Weighted cluster bounds for the Hubbard model on the trimerized chain at n = 1/3

Spin-½ electrons move on an infinite one-dimensional lattice with sites A, B and C in each cell. Each cell's bonds, with the far end's cell offset in brackets, are of two types:
  α (in trimers): A–B, B–C, with t = 1
  β (between trimers): C–A(1), with t = 0.3
Each site has two bonds.

  H = −Σ_bonds t T_ij + Σ_sites U d_i,

with T_ij = Σ_σ (c†_iσ c_jσ + h.c.), n_i = n_i↑ + n_i↓ and d_i = n_i↑ n_i↓. Here U = 6. There are n = 1/3 electrons per site, or 1 per cell, and e is the ground-state energy per site. How well do clusters of 2 to 7 sites, and stars, bound e from below?

Bounds are rounded outwards (lower ones down, upper ones up), and levels are rounded down unless marked “about”. Unless stated otherwise, gaps and percentages come from the printed numbers.

Single bonds. Sharing each site's terms equally among its bonds writes H − μ Σ n_i, with μ = −1, as a sum of two-site operators h.
  α, 2 per cell (1 = A, 2 = B): h = −T_12 + 3(d_1 + d_2) + 0.5(n_1 + n_2). Its covalent and even ionic singlets form [[1, −2], [−2, 4]]. With N = 0 to 4 electrons the lowest levels are 0, −0.5, 0, 3.5 and 8.
  β, 1 per cell (1 = C, 2 = A): h = −0.3 T_12 + 3(d_1 + d_2) + 0.5(n_1 + n_2). Its covalent and even ionic singlets form [[1, −0.6], [−0.6, 4]]. The levels are 0, 0.2, 2.5 − 0.3√29 ≥ 0.8844, 4.2 and 8.
A cell has ⟨Σ n_i⟩ = 1, so e ≥ [2 × (−0.5) + 0 − 1]/3 ≥ −0.6667.

Stars. Give each site its own terms, with μ = −0.6, and half of each of its bonds. Its neighbours then enter through a single orbital 2, with hopping ½√(Σt²).
  A and C: Σt² = 1² + 0.3², so h = −√0.2725 T_12 + 6 d_1 + 0.6 n_1, with lowest levels 0, 0.3 − 0.05√145 ≥ −0.3021, −0.5196, 0.5589 and 7.2 for N = 0 to 4.
  B: Σt² = 2 × 1², so h = −√0.5 T_12 + 6 d_1 + 0.6 n_1, with lowest levels 0, 0.3 − 0.1√59 ≥ −0.4682, −0.7904, 3.9 − 0.1√1139 ≥ 0.5250 and 7.2 for N = 0 to 4.
So e ≥ [2 × (−0.5196) − 0.7904 − 0.6]/3 ≥ −0.8099.

Upper bounds come from trial states. Uncorrelated sites, filled at random so as to minimize just the on-site terms, have energy 0. A Hartree–Fock state (local spins up to 0.24, a net spin of 0.17 per site) gives e ≤ −0.47806. Matrix-product states of bond dimension 16 and 40 give e ≤ −0.48119 and −0.48122. A gap is the distance from a lower bound to −0.48122, relative to the energy 0.48122 gained over the uncorrelated sites.

Anderson's clusters. Averaging a ground state over the lattice's symmetries keeps its energy and gives equivalent terms equal means. The equivalent sites are A ~ C. So if a cluster operator h has the same total coefficient, for each type of term, as one cell of H − μ Σ n_i, then 3e − μ = ⟨h⟩, which is at least the lowest level λ of h over all sectors of particle number and Sᶻ. Each bound has its own best μ, and a cluster's means refer to a mixture of the lowest states of h with the right density. The table gives the lower bound on e when each total is shared equally, and when the shares are optimized. Sites are named by position, so B1 is site B of cell 1.
row | sites | bonds | largest sector | equal weights | optimized | gap | seconds
(a) | B0 C0 A1 | 1α 1β | 9 | −0.67413 | −0.52405 | 8.9% | <0.1
(b) | B0 C0 A1 B1 | 2α 1β | 36 | −0.49760 | −0.49760 | 3.4% | <0.1
(c) | A0 B0 C0 A1 B1 | 3α 1β | 100 | −0.49782 | −0.48818 | 1.4% | 0.1
(d) | A0 B0 C0 A1 B1 C1 | 4α 1β | 400 | −0.49350 | −0.48811 | 1.4% | 0.3
(e) | B0 C0 A1 B1 C1 A2 B2 | 4α 2β | 1225 | −0.49234 | −0.48442 | 0.66% | 0.9
With equal weights (c) loses to some smaller cluster. Optimized, (c) with 5 sites beats every equal-weight row.

Number the sites as listed, from 1. Row (a) has bonds α 12, β 23. Its optimized weights, at μ = −1.22, round to
  h = −2 T_12 − 0.3 T_23 + 6 d_2 + 6 d_3 + 6 d_1 + 2.49 n_2 − 0.05 n_3 + 1.22 n_1.
With 0, 1, 2, … electrons the lowest levels are about 0.00, −0.352, −0.347, 1.60, 7.52, 15.35, 25.32. The proved minimum gives e ≥ [−0.35216 − 1.22]/3 ≥ −0.52406. A separate certificate, not shown, has less rounded coefficients, and its own minimum over all particle numbers gives −0.52405.

Row (c) has bonds α 12 23 45, β 34. Its optimized weights, at μ = −1.21, round to
  h = −0.49 T_12 − T_23 − 0.51 T_45 − 0.3 T_34 + 1.47 d_1 + 6.15 d_3 + 4.38 d_4 + 4.73 d_2 + 1.27 d_5 + 0.44 n_1 + 1.21 n_3 + 0.77 n_4 + 0.85 n_2 + 0.36 n_5.
The levels are about 0.00, −0.255, −0.254, 0.11, 0.74, 2.19, 4.18, 6.34, 11.51, 17.42, 25.26. The proved minimum gives e ≥ [−0.25527 − 1.21]/3 ≥ −0.48843. A separate certificate with less rounded coefficients gives −0.48818.

Row (d) has bonds α 12 23 45 56, β 34. Its optimized weights, at μ = −0.89, round to
  h = −0.5(T_12 + T_56)/2 − 1.5(T_23 + T_45)/2 − 0.3 T_34 + 1.25(d_1 + d_6)/2 + 10.75(d_3 + d_4)/2 + 6(d_2 + d_5)/2 + 0.13(n_1 + n_6)/2 + 1.65(n_3 + n_4)/2 + 0.89(n_2 + n_5)/2.
The levels are about 0.00, −0.35, −0.574, −0.558, −0.48, 0.13, 0.85, 1.81, 2.92, 6.66, 10.49, 16.67, 23.34. The proved minimum gives e ≥ [−0.57432 − 0.89]/3 ≥ −0.48811.

Row (e) has bonds α 12 34 45 67, β 23 56. In its certificate, at μ = −1.077, h is the sum over rows of the coefficient times the average of the operators.
operators | equal share | mean at equal shares (uncertified) | optimized coefficient, rounded
T_ij on α bonds, total −2:
  T_12, T_67 | 1/2 | 0.70 | −0.371
  T_34, T_45 | 1/2 | 0.71 | −1.629
d_i on A and C, total 12:
  d_2, d_6 | 1/2 | 0.0003 | 3.694
  d_3, d_5 | 1/2 | 0.001 | 8.306
d_i on B, total 6:
  d_1, d_7 | 2/3 | 0.0001 | 0.568
  d_4 | 1/3 | 0.005 | 5.432
n_i on A and C, total 2.154:
  n_2, n_6 | 1/2 | 0.30 | 0.542
  n_3, n_5 | 1/2 | 0.24 | 1.612
n_i on B, total 1.077:
  n_1, n_7 | 2/3 | 0.40 | 0.235
  n_4 | 1/3 | 0.55 | 0.842
The terms that leave no choice add −0.3(T_23 + T_56)/2.
The levels are about 0.00, −0.349, −0.376, −0.376, −0.23, −0.04, 0.39, 1.00, 1.65, 3.17, 5.30, 7.49, 12.00, 17.52, 24.46. The proved minimum gives e ≥ [−0.37625 − 1.077]/3 ≥ −0.48442. Equal weights let ⟨n_4⟩ exceed ⟨n_1⟩ by 0.15, and the optimum brings both to about 0.47.

Reweighting (e) gains 0.00792, or 71% of its gap at equal weights. By the unrounded bounds of separate runs, reweighting only n_i gives 63% of that gain, only d_i gives 21% and only T_ij gives under 1%. Reweighting all but n_i gives 26%, all but d_i gives 76% and all but T_ij gives 77%.

The gap 0.00320 of (e) splits among the terms of H by the difference of their uncertified means:
term | coefficient per site | mean in the bound | in the best trial state | part of the gap
T_ij on α bonds | −2/3 | 0.69467 | 0.69678 | −0.0014
T_ij on β bonds | −0.1 | 0.25650 | 0.19572 | 0.0061
d_i on A and C | 4 | 0.00066 | 0.00046 | −0.0008
d_i on B | 2 | 0.00086 | 0.00051 | −0.0007

Result: −0.48442 ≤ e ≤ −0.48122, a gap of 0.66%. The lower bound comes from row (e), as worked above.